Replacing the long-range repulsion in a 14-dot piece of the square lattice by a short-range lower bound

The dots, with one orbital each, lie on a square grid:

 1   2       3   4
 5   6   7   8   9
    10      11
    12  13  14

The 16 nearest-neighbour bonds are 1–2, 3–4, 5–6–7–8–9, 12–13–14, 1–5, 2–6, 3–8, 4–9, 6–10, 8–11, 10–12 and 11–14. The Hamiltonian is H = −t Σ hᵢⱼ + U Σ nᵢ↑nᵢ↓ + Σ Vᵢⱼnᵢnⱼ, where hᵢⱼ = Σσ (c†ᵢσ cⱼσ + h.c.) hops along a bond. Here t = 1 and U = 4, so energies are in units of t. The last sum has each pair of dots once. At r spacings apart, Vᵢⱼ is 2/r rounded to 0.01.

E₀ is the lowest energy of this finite extended Hubbard model with three electrons. How much of the repulsion can a short-range model keep, while staying below it as an operator?

Bounds are rounded outwards (lower ones down, upper ones up), and the uniform repulsion W is rounded down. Errors come from the printed numbers.

Up to one-body terms the repulsion is ½Σᵢⱼ Vᵢⱼnᵢnⱼ, with Vᵢᵢ = U. Some of its rows are:
dot 1: 4.00, 2.00, 0.67, 0.50, 2.00, 1.41, 0.89, 0.63, 0.49, 0.89, 0.55, 0.63, 0.55, 0.47
dot 2: 2.00, 4.00, 1.00, 0.67, 1.41, 2.00, 1.41, 0.89, 0.63, 1.00, 0.71, 0.67, 0.63, 0.55
dot 5: 2.00, 1.41, 0.63, 0.49, 4.00, 2.00, 1.00, 0.67, 0.50, 1.41, 0.63, 0.89, 0.71, 0.55
dot 6: 1.41, 2.00, 0.89, 0.63, 2.00, 4.00, 2.00, 1.00, 0.67, 2.00, 0.89, 1.00, 0.89, 0.71
dot 7: 0.89, 1.41, 1.41, 0.89, 1.00, 2.00, 4.00, 2.00, 1.00, 1.41, 1.41, 0.89, 1.00, 0.89
dot 10: 0.89, 1.00, 0.71, 0.55, 1.41, 2.00, 1.41, 0.89, 0.63, 4.00, 1.00, 2.00, 1.41, 0.89

Put xᵢ = nᵢ − ρᵢ, with ρ = (0.24, 0.21, 0.21, 0.24, 0.23, 0.28, 0.09, 0.28, 0.23, 0.12, 0.12, 0.23, 0.29, 0.23) rounded from the symmetry-averaged density of H's numerical ground state and adjusted so that Σxᵢ = 0; all eigenvalues below are on such neutral vectors. If V − W is positive semidefinite on them, dropping ½x·(V − W)x can only lower the energy. This is Onsager's argument, and it leaves the repulsion W and a one-body potential. The simpler model's ground state, tried in the full H, also gives an upper bound. A uniform on-site W can be as large as V's least eigenvalue, 1.223, whose charge pattern is (0.18, −0.20, −0.20, 0.18, −0.25, 0.51, −0.34, 0.51, −0.25, −0.18, −0.18, 0.12, −0.05, 0.12). With W = 1.22, the dropped term's mean in H's numerical ground state is spread over V's eigenvectors as follows.

eigenvalue v | ⟨x²⟩ along it | ½(v − 1.22)⟨x²⟩
1.223 | 0.2233 | 0.0003
1.298 | 0.2301 | 0.009
1.523 | 0.2329 | 0.035
1.680 | 0.1910 | 0.044
1.761 | 0.1953 | 0.053
2.016 | 0.1704 | 0.068
2.415 | 0.2221 | 0.133
2.487 | 0.2541 | 0.161
2.810 | 0.1977 | 0.157
3.787 | 0.1610 | 0.207
3.872 | 0.1634 | 0.217
6.157 | 0.0577 | 0.142
7.249 | 0.0371 | 0.112

A small semidefinite program then chooses, for each of three ranges, a W that is positive semidefinite on neutral vectors and makes that mean nearly least, and V − W ⪰ 0 is checked exactly after rounding. The table has one entry of each symmetry class where some W isn't 0.

dot or pair | V | W on-site | W up to one bond | W up to two bonds
1 | 4.00 | 1.31 | 2.79 | 3.22
2 | 4.00 | 1.54 | 2.52 | 2.82
5 | 4.00 | 1.73 | 2.10 | 2.85
6 | 4.00 | 0.66 | 2.04 | 2.79
7 | 4.00 | 1.82 | 1.51 | 2.69
10 | 4.00 | 1.69 | 1.88 | 2.56
12 | 4.00 | 1.30 | 2.78 | 3.05
13 | 4.00 | 1.66 | 2.14 | 2.96
1–2 | 2.00 | 0 | 0.77 | 1.12
1–5 | 2.00 | 0 | 0.57 | 1.13
2–6 | 2.00 | 0 | 0.47 | 0.92
5–6 | 2.00 | 0 | 0.18 | 0.93
6–7 | 2.00 | 0 | 0.55 | 0.84
6–10 | 2.00 | 0 | 0.46 | 0.79
10–12 | 2.00 | 0 | 0.64 | 0.90
12–13 | 2.00 | 0 | 0.63 | 1.12
1–6 | 1.41 | 0 | 0 | 0.52
2–5 | 1.41 | 0 | 0 | 0.48
2–7 | 1.41 | 0 | 0 | 0.30
2–10 | 1.00 | 0 | 0 | 0.02
5–7 | 1.00 | 0 | 0 | 0.05
5–10 | 1.41 | 0 | 0 | 0.29
6–8 | 1.00 | 0 | 0 | 0.07
6–12 | 1.00 | 0 | 0 | 0.08
7–10 | 1.41 | 0 | 0 | 0.27
10–13 | 1.41 | 0 | 0 | 0.30
12–14 | 1.00 | 0 | 0 | 0.30

Each interacting model's energy is certified by Cholesky factorization in every spin sector, in about 0.1 s. The best determinant found gives −4.0124, which is 0.0542 above the last row's upper bound. Errors are measured from that bound, as shares of this correlation energy.

W | largest eigenvalue of V − W | dropped term's mean in H's state | Σ⟨nᵢ↑nᵢ↓⟩ in the simpler model | E₀ ≥ | E₀ ≤ | lower bound's error
none (Hartree) | 7.25 | 2.763 | 0.17 | −7.2224 | −3.5431 | 5823%
uniform on-site | 6.03 | 1.338 | 0.10 | −5.6257 | −3.7585 | 2877%
on-site | 5.91 | 1.164 | 0.12 | −5.4734 | −3.7320 | 2596%
up to one bond | 3.98 | 0.386 | 0.06 | −4.5486 | −3.9417 | 889%
up to two bonds | 1.86 | 0.179 | 0.02 | −4.2522 | −4.0594 | 342%
all of V | 0.00 | 0.000 | 0.02 | −4.0667 | −4.0666 | –

Cutting V off in the fluctuations x, while keeping the one-body potential, isn't safe. Taking U alone or U and the bonds' Vᵢⱼ as W leaves least eigenvalues of −2.78 and −2.55 in V − W, and gives energies of about −2.219 and −3.504, both above E₀.